Stability against breakup of a biexciton with hole masses 20 and 1 and electron mass 1 in a plane

Four point charges move in a continuous plane, with H = Σ pᵢ²/2mᵢ + Σᵢ<ⱼ qᵢqⱼ/rᵢⱼ and ħ = 1. Particles 1 to 4 have charges +1, +1, −1, −1 and masses 20, 1, 1, 1. E is the bottom of the spectrum, at zero total momentum, with identical particles symmetric in space. Labels such as 13 name groups of particles. Is there a bound state, and by how much?

All bounds are rounded outwards (lower ones down, upper ones up), with T and the required −V rounded up. Percentages come from the printed numbers and, except the first trial function's, are rounded down.

By the HVZ theorem the continuum starts at the lowest breakup into two fragments. A trial energy proves binding only against lower bounds on those. A fragment with no attraction counts as 0, and a pair with attraction −g/r and ν = 1/mᵢ + 1/mⱼ has −2g²/ν. Triples are bounded below by a verified local energy (Barta) or by their pairs. Upper bounds come from Gaussians or from their own breakups. Rounded outwards:
13, 14: g = 1, ν = 1.05, energy [−1.9048, −1.9047]
23, 24: g = 1, ν = 2, energy −1
123, 124: [−1.9173, −1.9105], at least 0.29% below its pair 13
134: [−2.1427, −2.1292], at least 11% below its pair 13
234: [−1.1297, −1.1215], at least 12% below its pair 23

The breakups, up to symmetry, are:
fragments | their charges | energy
13 + 24 | 0, 0 | [−2.9048, −2.9047]
134 + 2 | −1, +1 | [−2.1427, −2.1292]
123 + 4 | +1, −1 | [−1.9173, −1.9105]
234 + 1 | −1, +1 | [−1.1297, −1.1215]
12 + 34 | +2, −2 | 0
The lowest is 13 + 24.

A first trial function is exp(−Σ aᵢⱼrᵢⱼ²), with a₁₃ = a₁₄ = 0.63, a₂₃ = a₂₄ = 0.16 and the rest zero. Its kinetic energy is Σaν ≈ (2 × 0.63 × 1.05 + 2 × 0.16 × 2) ≈ 1.96. Each ⟨1/r⟩ is √(2π/Ω), where Ω is the pair's resistance in a network of conductances aᵢⱼ: Ω₁₂ = 3.919, Ω₁₃ = Ω₁₄ = 1.427, Ω₂₃ = Ω₂₄ = 3.758, Ω₃₄ = 2.532. The potential energy is 1.266 − 2 × 2.098 − 2 × 1.293 + 1.575 ≈ −3.94. The total, about −1.98, is 32% short of −2.9048.

Sums of such Gaussians, symmetrized and with every aᵢⱼ locally optimized as a random search adds terms, under a growing cap on their widths, give in ball arithmetic the upper bounds U. Margins are relative, and rounded down.
Gaussians | U | margin below −2.9048 | seconds
1 | −2.41 | −17.1% | 0.02
3 | −2.92 | 0.523% | 0.07
8 | −3.14 | 8.09% | 0.2
20 | −3.2141 | 10.6% | 0.9
60 | −3.2285 | 11.1% | 2.5
200 | −3.2296 | 11.1% | 11

U first passes −2.9048 with three Gaussians. The system is bound, by at least 0.324. A separate splitting of H into triples gives E ≥ −3.812, so the binding energy is at most 0.908.

In the last trial state (⟨1/r⟩ is rounded so as to raise the energy, and ⟨r⟩ is uncertified):
pairs | qᵢqⱼ | ⟨1/r⟩ | ⟨r⟩ | ⟨r⟩ of the pair alone
12 | +1 | 1.2431 | 1.21 | –
13, 14 | −1 | 2.8361 | 0.780 | 0.525
23, 24 | −1 | 1.6820 | 1.14 | 1.00
34 | +1 | 1.3341 | 1.19 | –
Its potential energy is thus V ≤ −6.4590, and its kinetic energy is found to be T ≤ 2.2222/m₁ + 0.59655/m₂ + 1.2611/m₃ + 1.2611/m₄. For other masses the same state, best dilated, gives E ≤ −V²/(4T). That proves binding if it's below each breakup whose fragments don't have opposite charges, since a 1/r tail binds any that do. For example:
change | T | E ≤ | those breakups ≥ | verdict
m₁ × 0.8 | 3.2577 | −3.201 | −2.883 (13 + 24) | bound
m₁ × 1.25 | 3.2077 | −3.251 | −2.924 (13 + 24) | bound
m₂ × 0.8 | 3.3790 | −3.086 | −2.794 (13 + 24) | bound
m₂ × 1.25 | 3.1106 | −3.352 | −3.016 (13 + 24) | bound
m₃ × 0.8 | 3.5452 | −2.941 | −2.794 (14 + 23) | bound
m₃ × 1.25 | 2.9777 | −3.502 | −3.353 (13 + 24) | bound
m₃ and m₄ × 0.8 | 3.8605 | −2.701 | −2.428 (13 + 24) | bound
m₃ and m₄ × 1.25 | 2.7255 | −3.826 | −3.465 (13 + 24) | bound
At the original masses it's enough that −V ≥ 6.1261 > √(4 × 3.2299 × 2.9048). The repulsions add up to at most 2.578 and can only raise thresholds, so they could all be 12% stronger.